Ising model on the stretched triangular lattice, with J₁, J₂ and Y

The infinite stretched triangular lattice consists of the integer points (x, y) with x + y even, with metric R² = x² + 5y². Each site has a spin σ = ±1, and H = Σ J σᵢσⱼ + Σ Y σᵢσⱼσₖσₗ, counting each pair once, with couplings labelled by symmetry class. Y acts on every image of the parallelogram (0,0), (2,0), (−1,1), (1,1) (2 per site).

class | R² | example | pairs per site
1 | 4 | (0,0) to (2,0) | 1
2 | 6 | (0,0) to (1,1) | 2

Bound the ground-state energy per site, E₀, for (J₁, J₂, Y) = (6, −2, 3), (4, −3, 1) and (3, 1, 1).

With spatial averages C = ⟨σᵢσⱼ⟩ and U = ⟨σᵢσⱼσₖσₗ⟩, the energy per site is E = J₁C₁ + 2J₂C₂ + 2YU. An inequality that holds in every state of a small cluster can be averaged over all the cluster's symmetry images. That makes it a linear constraint on these moments in any configuration, periodic or not. Below, a, b, c, … are the values on a cluster's sites, in order, and brackets give the classes of their pairs. Each step adds a constraint that the last optimum violates, and minimizes E again. The steps were picked from a wider search, with the final certificate known.

For (6, −2, 3), E = 6C₁ − 4C₂ + 6U. Term by term, E ≥ −16 at the moments (C₁, C₂, U) = (−1, 1, −1).
On the triangle a (0,0), b (2,0), c (1,1) [ab in class 1; ac, bc in 2], ⟨(a+b−c)²⟩ = 3 + 2C₁ − 4C₂ ≥ 1, as the sum is odd, so L₁ = 1 + C₁ − 2C₂ ≥ 0. It was −2 at the last optimum; now linear programming gives E ≥ −12 at (−1, 0, −1).
On the parallelogram a (0,0), b (2,0), c (−1,1), d (1,1), add these lines, whose means follow the arrows:
  ab + cd → 2C₁
  abcd → U
Over 2⁴ states the least sum is −1, so L₂ = 1 + 2C₁ + U ≥ 0. It was −2; now E ≥ −8 at (0, 1/2, −1).
On the sites of L₂, add:
  −(ac + bd) → −2C₂
  abcd → U
Over 2⁴ states the least sum is −1, so L₃ = 1 − 2C₂ + U ≥ 0. It was −1; now E ≥ −6 at (0, 0, −1).
The certificate is E + 6 = 3L₂ + 2L₃ + (1 + U), in which no term is negative. From above, a search of periodic cells suggests σ = +1 only at (0,0), with periods (4,0), (2,2) (4-site cell). Per cell 2 of 4 and 4 of 8 pairs are antiparallel, which matches the optimum, so E₀ = −6.
Relative to the ordering energy (a uniformly random configuration’s energy minus this one’s), 6, the gap went 167%, 100%, 33%, 0, and dropping one constraint reopens it to 100% (L₂) or 33% (L₃). For general couplings the multipliers are J₁/2 on L₂, −J₂ on L₃ and (2J₂ + 4Y − J₁)/2 on (1 + U). Varying J₂ alone, the proof holds for −3 ≤ J₂ ≤ 0. Below −3 the structure is beaten by σ = −1 only where x ≡ 0, 1, 2 mod 6 (6-site cell), with moments (−1/3, 1/3, −1/3).

For (4, −3, 1), E = 4C₁ − 6C₂ + 2U. With L₁ to L₃, E ≥ −4 at (−1/3, 1/3, −1/3).
The certificate is E + 4 = 2L₁ + L₂ + L₃. Take σ = −1 only where x ≡ 0, 1, 2 mod 6 (6-site cell). Per cell 4 of 6 and 4 of 12 pairs are antiparallel, which matches the optimum, so E₀ = −4.
Relative to the ordering energy, 4, dropping one constraint reopens the gap to 100% (L₁), 50% (L₂) or 25% (L₃). As C₂ = 1/3 − (1/3)L₁ + (1/6)L₂ − (1/6)L₃, any configuration within ε of E₀ has 1/3 − (1/6)ε ≤ C₂ ≤ 1/3 + (1/6)ε.

For (3, 1, 1), E = 3C₁ + 2C₂ + 2U. With L₁ to L₃, E ≥ −4 at (0, −1, −1).
On the sites of L₁, (a+b+c)² ≥ 1 gives L₄ = 1 + C₁ + 2C₂ ≥ 0. It was −1; now E ≥ −3 at (0, −1/2, −1).
On the sites of L₂, add:
  ac + bd → 2C₂
  abcd → U
Over 2⁴ states the least sum is −1, so L₅ = 1 + 2C₂ + U ≥ 0. It was −1; now E ≥ −7/3 at (−1/3, −1/3, −1/3).
The certificate is E + 7/3 = (4/3)L₂ + (1/3)L₄ + (2/3)L₅. Take σ = +1 only where x ≡ 0 mod 3 (3-site cell). Per cell 2 of 3 and 4 of 6 pairs are antiparallel, which matches the optimum, so E₀ = −7/3.
Relative to the ordering energy, 7/3, the gap went 71%, 29%, 0, and dropping one constraint reopens it to 114% (L₂), 29% (L₄) or 29% (L₅). The simpler choice of σ = −1 only where x − y ≡ 0 mod 4 (2-site cell) has moments (−1, 0, 1), so the certificate's nonzero term is L₅ = 2, and it lies (2/3)·2 = 4/3 above the lower bound.

The searches whose results were kept took 0.03 s, with candidate clusters and inequalities already listed.